The saturation field of the spin-½ Heisenberg ladder with staggered dimerization

Each cell n ∈ ℤ has spins aₙ and bₙ of length ½ (ħ = 1), and

H = H₀ − h Sᶻ_total, with H₀ = Σₙ [−bₙ·aₙ₊₁ + aₙ·bₙ₊₁ + 0.5 aₙ·bₙ].

Bracket h_sat, the least h at which the polarized state is a ground state.

Bounds are rounded outwards (lower ones down, upper ones up), but values after ≈ are rounded to the nearest.

The polarized state has ⟨H₀⟩ = −1/4 + 1/4 + 0.5 × 1/4 = 0.125 per cell. A magnon (one spin lowered by a step) of momentum k costs an eigenvalue of h + T, where the Hermitian matrix T has

T_aa = −0.25, T_bb = −0.25, T_ab = 0.25 − 0.5 e^(−ik) + 0.5 e^(ik).

With u = cos k, det(h + T) = h² − 0.5h + u² − 1. This is h(h − 0.5) at k = 0 and h(h − 0.5) at k = π. Over all k, the largest root in h occurs at cos k = 0. Below it a magnon lowers the energy, so h_sat ≥ h₁ = (1 + √17)/4 ≈ 1.280776.

For each spin let ν = ½ − Sᶻ and β = S⁺. Then, summing the quadratic form over sites, H = const + β†(h + T)β + V, with

V = Σₙ [−ν(bₙ)ν(aₙ₊₁) + ν(aₙ)ν(bₙ₊₁) + 0.5 ν(aₙ)ν(bₙ)].

Magnons attract through ν(bₙ)ν(aₙ₊₁), so h₁ might not suffice.

From above, H is the sum of the translates of

K = −b₁·a₂ + a₁·b₂ + (1/4) (a₁·b₁ + a₂·b₂) − h[(1/2) (aᶻ₁ + aᶻ₂ + bᶻ₁ + bᶻ₂)],

whose polarized state lies below all its states with 1, 2, 3 and 4 magnons beyond h ≈ 2.266, 1.133, 0.755 and 0.000, so h_sat ≤ 2.266. Adding to K the best terms that cancel between translates gives 1.28078.

So 1.28077 ≤ h_sat ≤ 1.28078, which is within 0.00001 of h₁. The upper bound comes from K with the best terms added, by a separate certificate that is not printed.

With coupling g on aₙ·bₙ, the cluster a₁…b₃ confirms each h₁ as h_sat to 0.00001:

g | h₁ | reached at
0.25 | (1 + √65)/8 ≈ 1.1328 | cos k = 0
0.75 | (3 + √73)/8 ≈ 1.4430 | cos k = 0
1 | (1 + √5)/2 ≈ 1.6180 | cos k = 0
1.5 | 2 | cos k = 0
2 | 1 + √2 ≈ 2.4142 | cos k = 0